Limits on short-range order in an alloy on the bcc lattice

The infinite bcc lattice consists of the integer points (x, y, z) with all three coordinates even or all odd, with metric R² = x² + y² + z². A fraction θ of the sites hold solute atoms (n = 1), and the rest host atoms (n = 0). Each symmetry class of pairs has a mean P = ⟨nᵢnⱼ⟩ and a Warren–Cowley parameter α = (P − θ²)/(θ − θ²).

class | R² | example | pairs per site
1 | 3 | (0,0,0) to (1,1,1) | 4
3 | 8 | (0,0,0) to (2,2,0) | 6
5 | 12 | (0,0,0) to (2,2,2) | 4

Bound α₅ from both sides, over all arrangements with (θ, α₁, α₃) = (1/2, −0.6, 0.75), (1/4, 0.35, 0.5), (1/5, −0.1, 0.3), (1/3, 0.7, 0.4), (1/2, 0.05, −0.3), (1/5, 0.3, −0.05), (1/5, −0.1, −0.25), (1/2, −0.5, 0.2) or (1/3, −0.5, 0.3).

An inequality that holds in every state of a small cluster can be averaged over all the cluster's symmetry images. That makes it a linear constraint on the moments (θ, P₁, P₃, P₅) in any configuration, periodic or not. Below, a, b, c, … are the values on a cluster's sites, in order, and brackets give the classes of their pairs. Coexisting domains of periodic structures attain any weighted mean of their moments.

For (1/2, −0.6, 0.75), P = (1 + α)/4.
Trivially P₁ ≥ 0, so α₁ ≥ −1. Let I be solute atoms only where x ≡ 0 mod 2 (2-site cell, B2 order), with moments (1/2, 0, 1/2, 1/2). Pure I attains it.
On the pair a (0,0,0), b (1,1,1) [in class 1], L₁ = ⟨a(1−b)⟩ = θ − P₁ ≥ 0.
P₁ = θ − L₁ ≤ 1/2, so α₁ ≤ 1. Let II be the pure host, with moments (0, 0, 0, 0). Let III be the pure solute, with moments (1, 1, 1, 1). The mixture (1/2) II + (1/2) III attains it.

Now fix α₁ = −0.6, so that P₁ = 1/10.
On the triangle a (0,0,0), b (2,2,0), c (1,1,1) [ac, bc in class 1; ab in 3], the integer N = a+b+c has ⟨N⟩ = 3θ and ⟨N²⟩ = 3θ + 4P₁ + 2P₃, so (N−1)(N−2) ≥ 0 gives L₂ = 1 − 3θ + 2P₁ + P₃ ≥ 0.
P₃ = 3θ + L₂ − 1 − 2P₁ ≥ 3/10, so α₃ ≥ 1/5. Let IV be solute atoms only where 3x − z ≡ 0, 2 mod 8 (4-site cell, space group Imma), with moments (1/2, 1/8, 1/4, 1/4). The mixture (1/5) I + (4/5) IV attains it.
On (0,0,0), (2,2,0) [in class 3], L₃ = ⟨b(1−a)⟩ = θ − P₃ ≥ 0.
P₃ = θ − L₃ ≤ 1/2, so α₃ ≤ 1. The mixture (1/10) II + (4/5) I + (1/10) III attains it.

Now fix α₃ = 0.75, so that P₁ = 1/10 and P₃ = 7/16.
On (0,0,0), (1,1,1), (2,2,2) [ab, bc in 1; ac in 5], (a+b+c−1)(a+b+c−2) ≥ 0 gives L₄ = 1 − 3θ + 2P₁ + P₅ ≥ 0.
P₅ = 3θ + L₄ − 1 − 2P₁ ≥ 3/10, so α₅ ≥ 1/5. Let V be solute atoms only where z ≡ 0, 1 mod 4 (4-site cell, B11 order), with moments (1/2, 1/4, 1/6, 0). Let VI be solute atoms only where x + y + z ≡ 0, 1 mod 4 (4-site cell, B32 order), with moments (1/2, 1/4, 1/2, 0). The mixture (3/5) I + (3/16) V + (17/80) VI attains it.
On (0,0,0), (2,2,2) [in class 5], L₅ = ⟨a(1−b)⟩ = θ − P₅ ≥ 0.
P₅ = θ − L₅ ≤ 1/2, so α₅ ≤ 1. Let VII be solute atoms only where x − z ≡ 0 mod 4 (2-site cell, space group Cmmm), with moments (1/2, 1/4, 1/6, 1/2). The mixture (17/320) II + (113/160) I + (3/16) VII + (17/320) III attains it. These bounds on α₅ span 40% of a lone pair's range, −1 to 1. They rule out α₅ = 0.

For (1/4, 0.35, 0.5), P = (1 + 3α)/16, so P₁ = 41/320 and P₃ = 5/32.
On the sites of L₄, (a−b+c)(a−b+c−1) ≥ 0 gives L₆ = θ − 2P₁ + P₅ ≥ 0.
P₅ = 2P₁ + L₆ − θ ≥ 1/160, so α₅ ≥ −3/10. Let VIII be solute atoms only where 5x − z ≡ 0, 2, 6, 20 mod 24 (12-site cell, space group Ibam), with moments (1/3, 1/6, 1/18, 0). The mixture (63/160) II + (27/80) VIII + (21/80) VI + (1/160) III attains it.
P₅ = θ − L₅ ≤ 1/4, so α₅ ≤ 1. The mixture (357/640) II + (33/320) I + (9/32) VII + (37/640) III attains it. These bounds on α₅ span 98% of a lone pair's range, −1/3 to 1.

For (1/5, −0.1, 0.3), P = (1 + 4α)/25, so P₁ = 3/125 and P₃ = 11/125.
Trivially P₅ ≥ 0, so α₅ ≥ −1/4. Let IX be solute atoms only where 2x + z ≡ 0 mod 5 (5-site cell, space group I4/m), with moments (1/5, 0, 0, 0). Let X be solute atoms only where x + y + z ≡ 0 mod 4 (4-site cell, D0₃ order), with moments (1/4, 0, 1/4, 0). The mixture (23/125) II + (14/25) IX + (4/25) X + (12/125) VI attains it.
P₅ = θ − L₅ ≤ 1/5, so α₅ ≤ 1. Let XI be solute atoms only at (0,0,0), with periods (0,2,0), (2,0,2), (2,0,−2) (4-site cell, space group P4/mmm), with moments (1/4, 0, 1/12, 1/4). Let XII be solute atoms only at (0,0,0), with periods (1,1,1), (−1,3,−1), (−1,−1,3) (4-site cell, space group R-3m), with moments (1/4, 1/16, 0, 1/4). The mixture (9/25) II + (12/125) XI + (48/125) XII + (4/25) I attains it. These bounds on α₅ span 100% of a lone pair's range, −1/4 to 1.

For (1/3, 0.7, 0.4), P = (1 + 2α)/9, so P₁ = 4/15 and P₃ = 1/5.
P₅ = 2P₁ + L₆ − θ ≥ 1/5, so α₅ ≥ 2/5. Let XIII be solute atoms only where x − z ≡ 0, 2 mod 8 (4-site cell, space group Cmme), with moments (1/2, 3/8, 1/4, 1/4). The mixture (2/5) II + (8/15) XIII + (1/15) III attains it.
On a (2,0,0), b (0,2,0), c (2,2,0), d (1,−1,1), e (−1,1,1), f (1,1,1), g (0,0,2) [ad, af, be, bf, cf, dg, eg, fg in 1; ac, bc, df, ef in a further class 2, with R² = 4; ab, ag, bg, de in 3; ae, bd, cd, ce in a further class 4, with R² = 11; cg in 5], N = c+d+e+f−a−b−g has ⟨N⟩ = θ and ⟨N²⟩ = 7θ − 12P₁ + 8P₃ − 2P₅, so N(N−1) ≥ 0 gives L₇ = 3θ − 6P₁ + 4P₃ − P₅ ≥ 0.
P₅ = 3θ − 6P₁ + 4P₃ − L₇ ≤ 1/5, so α₅ ≤ 2/5. The mixture (2/5) II + (8/15) XIII + (1/15) III attains it. That forces α₅ = 2/5.

For (1/2, 0.05, −0.3), P = (1 + α)/4, so P₁ = 21/80 and P₃ = 7/40.
P₅ = 2P₁ + L₆ − θ ≥ 1/40, so α₅ ≥ −9/10. The mixture (9/10) V + (1/10) XIII attains it.
On a (1,1,−1), b (0,0,0), c (2,0,0), d (0,2,0), e (2,2,0), f (1,−1,1), g (−1,1,1), k (1,1,1), l (0,0,2), m (2,0,2), o (0,2,2), add these lines, whose means follow the arrows:
  3(c + d + k + l) + 2(a + f + g) → 18θ
  −(ck + dk + kl) − 2(ab + ac + ad + ae + bf + bg + cf + dg + ek + fl + fm + gl + go + km + ko) − 3bk → −36P₁
  3(be + bm + bo + em + eo + mo) + 2(cd + cl + dl) + af + ag + fg → 27P₃
  −3(co + dm + el) → −9P₅
  2(ak + fk + gk) − (ce + cm + de + do + lm + lo) → 0, in class 2
Over 2¹¹ states the least sum is 0, so L₈ = 2θ − 4P₁ + 3P₃ − P₅ ≥ 0.
P₅ = 2θ − 4P₁ + 3P₃ − L₈ ≤ 19/40, so α₅ ≤ 9/10. The mixture (9/10) VII + (1/10) XIII attains it. These bounds on α₅ span 90% of a lone pair's range, −1 to 1.

For (1/5, 0.3, −0.05), P = (1 + 4α)/25, so P₁ = 11/125 and P₃ = 4/125.
Trivially P₅ ≥ 0, so α₅ ≥ −1/4. Let XIV be solute atoms only at (0,0,0), (2,0,0), (3,3,1), (3,3,3), with periods (4,0,0), (0,4,0), (0,0,4) (16-site cell, space group P-4m2), with moments (1/4, 1/16, 0, 0). The mixture (313/875) II + (4/175) X + (128/875) XIV + (414/875) VIII attains it.
P₅ = 2θ − 4P₁ + 3P₃ − L₈ ≤ 18/125, so α₅ ≤ 13/20. Let XV be solute atoms only where x − z ≡ 0 mod 3 (3-site cell, space group Fmmm), with moments (1/3, 1/6, 1/18, 1/6). The mixture (49/125) II + (24/125) XII + (42/125) XV + (2/25) VII attains it. These bounds on α₅ span 72% of a lone pair's range, −1/4 to 1.

For (1/5, −0.1, −0.25), P = (1 + 4α)/25, so P₁ = 3/125 and P₃ = 0.
Trivially P₅ ≥ 0, so α₅ ≥ −1/4. The mixture (12/125) II + (13/25) IX + (48/125) XIV attains it.
On a (1,1,−1), b (0,0,0), c (2,0,0), d (0,2,0), e (1,−1,1), f (−1,1,1), g (1,1,1), k (0,0,2), l (2,2,2), add:
  b + l − (a + c + d + e + f + g + k) → −5θ
  2(ab + be + bf) + ac + ad + ce + cg + df + dg + ek + fk + gk + gl → 16P₁
  2(ae + af + cd + ck + cl + dk + dl + ef + kl) → 18P₃
  −3bl → −3P₅
  ag + eg + fg − (bc + bd + bk) → 0, in class 2
  ak + cf + de − (al + el + fl) → 0, in class 4
Over 2⁹ states the least sum is −1, so L₉ = 1 − 5θ + 16P₁ + 18P₃ − 3P₅ ≥ 0.
P₅ = (1 − 5θ + 16P₁ + 18P₃ − L₉)/3 ≤ 16/125, so α₅ ≤ 11/20. Let XVI be solute atoms only at (0,0,0), with periods (2,2,2), (2,−2,2), (−2,2,2) (8-site cell, space group Im-3m), with moments (1/8, 0, 0, 1/8). The mixture (32/125) XVI + (9/25) IX + (48/125) XII attains it. These bounds on α₅ span 64% of a lone pair's range, −1/4 to 1.

For (1/2, −0.5, 0.2), P = (1 + α)/4, so P₁ = 1/8 and P₃ = 3/10.
P₅ = 3θ + L₄ − 1 − 2P₁ ≥ 1/4, so α₅ ≥ 0. The mixture (3/10) I + (2/5) IV + (3/10) V attains it.
On a (1,1,−1), b (0,0,0), c (2,0,0), d (0,2,0), e (2,2,0), f (1,−1,1), g (−1,1,1), k (3,1,1), l (1,3,1), m (0,0,2), o (2,0,2), p (0,2,2), r (2,2,2), s (1,1,3), add:
  −9(b + c + d + e + m + o + p + r) − 12(a + f + g + k + l + s) → −144θ
  4(ab + ac + ad + ae + bf + bg + cf + ck + dg + dl + ek + el + fm + fo + gm + gp + ko + kr + lp + lr + ms + os + ps + rs) → 96P₁
  4(be + bo + bp + cd + cm + cr + dm + dr + eo + ep + mr + op) + 2(af + ag + ak + al + fg + fk + fs + gl + gs + kl + ks + ls) → 72P₃
  −6(br + cp + do + em) → −24P₅
Over 2¹⁴ states the least sum is −48, so L₁₀ = 2 − 6θ + 4P₁ + 3P₃ − P₅ ≥ 0.
P₅ = 2 − 6θ + 4P₁ + 3P₃ − L₁₀ ≤ 2/5, so α₅ ≤ 3/5. The mixture (3/10) I + (2/5) IV + (3/10) VII attains it. These bounds on α₅ span 30% of a lone pair's range, −1 to 1.

For (1/3, −0.5, 0.3), P = (1 + 2α)/9, so P₁ = 0 and P₃ = 8/45.
On a (0,0,0), b (2,0,0), c (0,2,0), d (1,−1,1), e (−1,1,1), f (1,1,1), g (0,0,2), k (2,2,2), add:
  2(b + c) − 2(d + e + k) − 4(a + f) → −10θ
  4(af + fk) + 3(ad + ae) + 2(dg + eg) + bd + ce → 20P₁
  −2(bk + ck + gk) → −6P₃
  8ak → 8P₅
  2(df + ef) − 2(ab + ac) → 0, in class 2
  dk + ek − (be + cd) → 0, in class 4
Over 2⁸ states the least sum is −4, so L₁₁ = 2 − 5θ + 10P₁ − 3P₃ + 4P₅ ≥ 0.
P₅ = (5θ + 3P₃ + L₁₁ − 2 − 10P₁)/4 ≥ 1/20, so α₅ ≥ −11/40. Let XVII be solute atoms only where z ≡ 0 mod 3 (3-site cell, C11b order), with moments (1/3, 0, 1/9, 0). The mixture (1/5) X + (7/10) XVII + (1/10) I attains it.
On a cluster of 11 sites, optimized weights (not listed), checked on all 2¹¹ states, give L₁₂ = 6 − 25θ + 40P₁ + 21P₃ − 5P₅ ≥ 0.
P₅ = (6 − 25θ + 40P₁ + 21P₃ − L₁₂)/5 ≤ 7/25, so α₅ ≤ 19/25. Let XVIII be solute atoms only where 3x − z ≡ 0 mod 8 (4-site cell, space group Immm), with moments (1/4, 0, 1/24, 1/8). Let XIX be solute atoms only at (0,0,0), (2,0,0), (0,2,0), with periods (2,2,2), (2,−2,2), (−2,2,2) (8-site cell, space group Im-3m), with moments (3/8, 0, 1/4, 3/8). The mixture (8/25) XVIII + (1/25) XVII + (16/25) XIX attains it. These bounds on α₅ span 69% of a lone pair's range, −1/2 to 1.

The searches whose results were kept took 2 s.